The saturation field of a spin-½ Heisenberg strip with two sites, two triangles and three squares per cell

Each cell n ∈ ℤ has spins aₙ and bₙ of length ½ (ħ = 1), and

H = H₀ − h Sᶻ_total, with H₀ = Σₙ [aₙ·bₙ + bₙ·aₙ₊₁ + 0.5 aₙ·aₙ₊₁ + aₙ·aₙ₊₂ + bₙ·bₙ₊₂].

Bracket h_sat, the least h at which the polarized state is a ground state.

Upper bounds are rounded up.

The polarized state has ⟨H₀⟩ = 4 × 1/4 + 0.5 × 1/4 = 1.125 per cell. A magnon (one spin lowered by a step) of momentum k costs an eigenvalue of h + T, where the Hermitian matrix T has

T_aa = −2.5 + 0.5 cos k + cos 2k, T_bb = −2 + cos 2k, T_ab = 0.5 (1 + e^(−ik)).

With u = cos k, det(h + T) = (h + 2u² − 4)(h + 2u² + 0.5u − 2.5). This is h(h − 2) at k = 0 and (h − 2)(h − 1) at k = π. Over all k, the largest root in h occurs at cos k = 0. Below it a magnon lowers the energy, so h_sat ≥ h₁ = 4, where det(h + T) = 4u²(u² + 0.25u + 0.75).

For each spin let ν = ½ − Sᶻ and β = S⁺. Then, summing the quadratic form over sites, H = const + β†(h + T)β + V, with

V = Σₙ [ν(aₙ)ν(bₙ) + ν(bₙ)ν(aₙ₊₁) + 0.5 ν(aₙ)ν(aₙ₊₁) + ν(aₙ)ν(aₙ₊₂) + ν(bₙ)ν(bₙ₊₂)].

Every part is nonnegative at h₁, so h_sat = h₁ exactly.

For comparison, H is the sum of the translates of

K = (1/3) (a₁·b₁ + a₂·b₂ + a₃·b₃) + (1/2) (b₁·a₂ + b₂·a₃) + (1/4) (a₁·a₂ + a₂·a₃) + a₁·a₃ + b₁·b₃ − h[(1/3) (aᶻ₁ + aᶻ₂ + aᶻ₃ + bᶻ₁ + bᶻ₂ + bᶻ₃)],

whose polarized state lies below all its states with 1, 2, 3 and 4 magnons beyond h ≈ 4.7363, 4.087, 2.987 and 2.044 respectively (no larger number needs more than the highest of these), so h_sat ≤ 4.737. Adding to K the best terms that cancel between translates gives 4.00001.

With coupling g on aₙ·bₙ + bₙ·aₙ₊₁ + aₙ·aₙ₊₂ + bₙ·bₙ₊₂, the cluster a₁…b₄ confirms each h₁ as h_sat to 0.00001:

g | h₁ | reached at
0.25 | 1.3967 | k ≈ 0.647π
0.5 | 2.1999 | k ≈ 0.543π
1.5 | 5.8433 | k ≈ 0.489π
2 | 7.6960 | k ≈ 0.484π
3 | 11.4101 | k ≈ 0.480π